An atom without the Pauli principle: 22 bosons around a charge 22

In atomic units and in the continuum, 22 bosons of unit mass around a fixed charge 22 have H = Σ (pᵢ²/2 − 22/rᵢ) + Σ 1/rᵢⱼ, with 231 pairs. Bound the lowest energy E.

Final and intermediate bounds are rounded outwards (lower ones down, upper ones up). Gaps and percentages come from the printed numbers.

1. No repulsion. All 22 can be in 1s, so E ≥ −22·22²/2 = −5324.

2. Pair projections. Let Pᵢ project particle i on e^(−22r), outside which its energy is at least −121/2. Two particles in e^(−22r) have ⟨r₁₂⟩ = 35/352, so by Cauchy–Schwarz 1/rᵢⱼ ≥ (352/35)PᵢPⱼ. With n = Σ Pᵢ,
H ≥ −1331 − 363n/2 + (176/35)n(n − 1).
Raising n lowers this while n < 1155/64, so the worst n is 19: E ≥ −1331 − 6897/2 + 60192/35 = −214181/70 ≥ −3060.

3. Onsager's inequality with a fitted potential. The kernel (1 − e^(−μr))/r < 1/r is positive definite, and completing its square about a potential u(r)/r with u(0) = 0 gives Σ 1/rᵢⱼ ≥ Σ u(rᵢ)/rᵢ − ½∫(u′² + u″²/μ²)dr − 11μ. Choose a positive orbital φ with the cusp 22, and read off the Φ = u/r that makes it the ground state of p²/2 − 22/r + Φ. The rows are at and near φ's optimized power.
For φ = y·e^(−12r) with y = 1/(1 + 10r), the level is −72 and Φ = 220y + 100y². Then u′ = 120y² + 200y³, u″ = −10(240y³ + 600y⁴) and dr = −dy/(10y²), so
∫u′² = (120²/3 + 120·100 + 0.8·100²)/10 = 2480, ∫u″² = 10·(0.8·120² + 4·120·100 + 36·100²/7) ≤ 1110000,
and μ = 50 gives E ≥ −22·72 − 2480/2 − 1110000/(2·50²) − 550 = −3596.
For φ = y^2.2·e^(−8.8r) with y = 1/(1 + 6r), the level is −38.72 and Φ = 195.36y + 126.72y². Then u′ = 68.64y² + 253.44y³, u″ = −6(137.28y³ + 760.32y⁴) and dr = −dy/(6y²), so
∫u′² = (68.64²/3 + 68.64·126.72 + 0.8·126.72²)/6 ≤ 3853, ∫u″² = 6·(0.8·68.64² + 4·68.64·126.72 + 36·126.72²/7) ≤ 726900,
and μ = 40 gives E ≥ −22·38.72 − 3853/2 − 726900/(2·40²) − 440 ≥ −3446.

4. A trial state. All 22 in e^(−ζr), where ⟨1/r₁₂⟩ = 5ζ/8, have ⟨H⟩ = 11ζ² − 484ζ + 1155ζ/8. At ζ = 247/16, E ≤ −22·(247/16)²/2 ≤ −2621.

Result: −3060 ≤ E ≤ −2621. Relative to the trial energy's rise above step 1, 2703, the gaps are 16.2% (pair projections) and 30.5% (Onsager, fitted orbital). The best product state has −2695 (uncertified), 365 above the lower bound and 74 below the upper. For the power 2.2, the terms in μ come to about 667, or 80.8% of that bound's gap of 825.

Second case. 22 bosons of unit mass around a fixed charge 28 have H = Σ (pᵢ²/2 − 28/rᵢ) + Σ 1/rᵢⱼ, with 231 pairs.

1. No repulsion. All 22 can be in 1s, so E ≥ −22·28²/2 = −8624.

2. Pair projections. Let Pᵢ project particle i on e^(−28r), outside which its energy is at least −98. Two particles in e^(−28r) have ⟨r₁₂⟩ = 5/64, so by Cauchy–Schwarz 1/rᵢⱼ ≥ 12.8PᵢPⱼ. With n = Σ Pᵢ,
H ≥ −2156 − 294n + 6.4n(n − 1).
Raising n lowers this while n < 735/32, so the worst n is 22: E ≥ −2156 − 6468 + 2956.8 ≥ −5668.

3. Onsager's inequality with a fitted potential. The kernel (1 − e^(−μr))/r < 1/r is positive definite, and completing its square about a potential u(r)/r with u(0) = 0 gives Σ 1/rᵢⱼ ≥ Σ u(rᵢ)/rᵢ − ½∫(u′² + u″²/μ²)dr − 11μ.
For φ = y^0.7·e^(−18.2r) with y = 1/(1 + 14r), the level is −165.62 and Φ = 315.56y + 116.62y². Then u′ = 198.94y² + 233.24y³, u″ = −14(397.88y³ + 699.72y⁴) and dr = −dy/(14y²), so
∫u′² = (198.94²/3 + 198.94·116.62 + 0.8·116.62²)/14 ≤ 3377, ∫u″² = 14·(0.8·198.94² + 4·198.94·116.62 + 36·116.62²/7) ≤ 2722000,
and μ = 60 gives E ≥ −22·165.62 − 3377/2 − 2722000/(2·60²) − 660 ≥ −6371.
For φ = y^1.3·e^(−15r) with y = 1/(1 + 10r), the level is −112.5 and Φ = 325y + 149.5y². Then u′ = 175.5y² + 299y³, u″ = −10(351y³ + 897y⁴) and dr = −dy/(10y²), so
∫u′² = (175.5²/3 + 175.5·149.5 + 0.8·149.5²)/10 ≤ 5439, ∫u″² = 10·(0.8·175.5² + 4·175.5·149.5 + 36·149.5²/7) ≤ 2446000,
and μ = 60 gives E ≥ −22·112.5 − 5439/2 − 2446000/(2·60²) − 660 ≥ −6195.
For φ = y³·e^(−8.5r) with y = 1/(1 + 6.5r), the level is −36.125 and Φ = 292.5y + 253.5y². Then u′ = 39y² + 507y³, u″ = −6.5(78y³ + 1521y⁴) and dr = −dy/(6.5y²), so
∫u′² = (39²/3 + 39·253.5 + 0.8·253.5²)/6.5 ≤ 9509, ∫u″² = 6.5·(0.8·39² + 4·39·253.5 + 36·253.5²/7) ≤ 2414000,
and μ = 60 gives E ≥ −22·36.125 − 9509/2 − 2414000/(2·60²) − 660 ≥ −6545.

4. A trial state. All 22 in e^(−ζr), where ⟨1/r₁₂⟩ = 5ζ/8, have ⟨H⟩ = 11ζ² − 616ζ + 1155ζ/8. At ζ = 343/16, E ≤ −22·(343/16)²/2 ≤ −5055.

Result: −5668 ≤ E ≤ −5055. Relative to the trial energy's rise above step 1, 3569, the gaps are 17.2% (pair projections) and 31.9% (Onsager, fitted orbital). The best product state has −5126 (uncertified). For the power 1.3, the terms in μ come to about 1000, or 87.7% of that bound's gap of 1140.